Anisotropic Rabi model: which of two sectors lies lower

A doublet (σz = ±1, σ₊ = σ₋† = |↑⟩⟨↓|) couples to an untruncated oscillator a. In units of a's quantum,
H = a†a + 0.1σz + 0.2(aσ₊ + a†σ₋) + (a†σ₊ + aσ₋).
E₁ is the lowest energy among the states that H connects to |0,↓⟩ (no quanta), and E₂ the same for |0,↑⟩. Enclose E₂ − E₁.

Bounds are rounded outwards (lower ones down, upper ones up), and pivots are rounded down. Gaps come from the printed numbers.

First sector. aσ₊ annihilates |0,↓⟩, and a†σ₊ and a†σ₋ alternately generate |0,↓⟩, |1,↑⟩, |2,↓⟩, |3,↑⟩, |4,↓⟩, …. In this chain d(n) = ⟨n|H|n⟩ and β(n) = ⟨n−1|H|n⟩², counting sites from 0.
|2j,↓⟩: d(2j) = 2j − 0.1, β(2j) = 0.04(2j).
|2j+1,↑⟩: d(2j+1) = (2j+1) + 0.1 = 2j + 1.1, β(2j+1) = 2j+1.
Thus d = −0.1, 1.1, 1.9, 3.1, 3.9, 5.1, 5.9, 7.1, … and β = 0, 1, 0.08, 3, 0.16, 5, 0.24, 7, ….

Second sector. aσ₋ annihilates |0,↑⟩, and a†σ₋ and a†σ₊ alternately generate |0,↑⟩, |1,↓⟩, |2,↑⟩, |3,↓⟩, |4,↑⟩, ….
|2j,↑⟩: d(2j) = 2j + 0.1, β(2j) = 2j.
|2j+1,↓⟩: d(2j+1) = (2j+1) − 0.1 = 2j + 0.9, β(2j+1) = 0.04(2j+1).
Thus d = 0.1, 0.9, 2.1, 2.9, 4.1, 4.9, 6.1, 6.9, … and β = 0, 0.04, 2, 0.12, 4, 0.2, 6, 0.28, ….

In the first sector, ψ = (20, −12, 2, −1) has Σψ² = 549 and Σdψ² = −40 + 158.4 + 7.6 + 3.1 = 129.1, and the links subtract 2(240√1 + 24√0.08 + 2√3) ≥ 500.5, so ⟨H⟩ ≤ (129.1 − 500.5)/549 ≤ −0.676. For any weight q > 0, a link can lower the energy by at most qψ(n)² + (β/q)ψ(n−1)², by a completed square. So H ≥ diag R, with R(n) = d(n) − q(n) − β(n+1)/q(n+1) and q(0) = 0. In the second sector, q(2j) = 0.8(2j) and q(2j+1) = 0.5(2j+1) give
R(2j) = 2j + 0.1 − 0.8(2j) − 0.08 = 0.4j + 0.02,
R(2j+1) = 2j + 0.9 − 0.5(2j+1) − 1.25 = j − 0.85.
Beyond site 3, R(n) ≥ R(4) = 0.82 ≥ x = −0.164, so there the pivots of H − x, eliminated inwards by p(n) = d(n) − x − β(n+1)/p(n+1), are at least q(n). From q(4) = 3.2, rounding down:
p(3): 3.064 − 4/3.2 → 1.814
p(2): 2.264 − 0.12/1.814 → 2.197
p(1): 1.064 − 2/2.197 → 0.153
p(0): 0.264 − 0.04/0.153 → 0.002
All are positive, so E₂ ≥ −0.164 > −0.676 ≥ E₁.

Conversely, for E₂, ψ = (16, −20, 13, −1) has Σψ² = 826 and Σdψ² = 25.6 + 360 + 354.9 + 2.9 = 743.4, and the links subtract 2(320√0.04 + 260√2 + 13√0.12) ≥ 872.39, so ⟨H⟩ ≤ (743.4 − 872.39)/826 ≤ −0.156. For E₁, q(2j) = 0.64(2j) and q(2j+1) = 0.8(2j+1) give
R(2j) = 2j − 0.1 − 0.64(2j) − 1.25 = 0.72j − 1.35,
R(2j+1) = 2j + 1.1 − 0.8(2j+1) − 0.0625 = 0.4j + 0.2375.
Beyond site 3, R(n) ≥ R(4) = 0.09 ≥ x = −0.679, and from q(4) = 2.56:
p(3): 3.779 − 0.16/2.56 → 3.716
p(2): 2.579 − 3/3.716 → 1.771
p(1): 1.779 − 0.08/1.771 → 1.733
p(0): 0.579 − 1/1.733 → 0.001
Hence 0.512 ≤ E₂ − E₁ ≤ −0.156 + 0.679 = 0.523.

With more digits, and the two gaps' sum relative to the splitting of about 0.516:
last site kept | E₁ | E₂ | both gaps/splitting | decided | time
1 | [−0.682, −0.666] | [−0.43, 0.06] | 0.98 | yes | 5 ms
2 | [−0.6811, −0.6738] | [−0.166, −0.149] | 0.047 | yes | 7 ms
3 | [−0.677327, −0.677242] | [−0.1628, −0.1572] | 0.011 | yes | 5 ms
4 | [−0.677307, −0.677288] | [−0.160856, −0.160756] | 2.3e-4 | yes | 4 ms
5 | [−0.67730007, −0.67729991] | [−0.160821, −0.160804] | 3.3e-5 | yes | 7 ms
So 0.516478 ≤ E₂ − E₁ ≤ 0.516497 from the last row, against 0.2 without the coupling. The last row's upper states have ⟨a†a⟩ ≈ 0.265 and ⟨σz⟩ ≈ −0.501, against ⟨a†a⟩ ≈ 0.927 and ⟨σz⟩ ≈ −0.004 (uncertified).

With the couplings scaled by λ:
λ | E₂ − E₁
0.25 | [0.246, 0.247]
0.5 | [0.364, 0.365]
0.75 | [0.494, 0.495]
1 | [0.516, 0.517]
1.25 | [0.437, 0.438]
1.5 | [0.336, 0.337]
2 | [0.134, 0.135]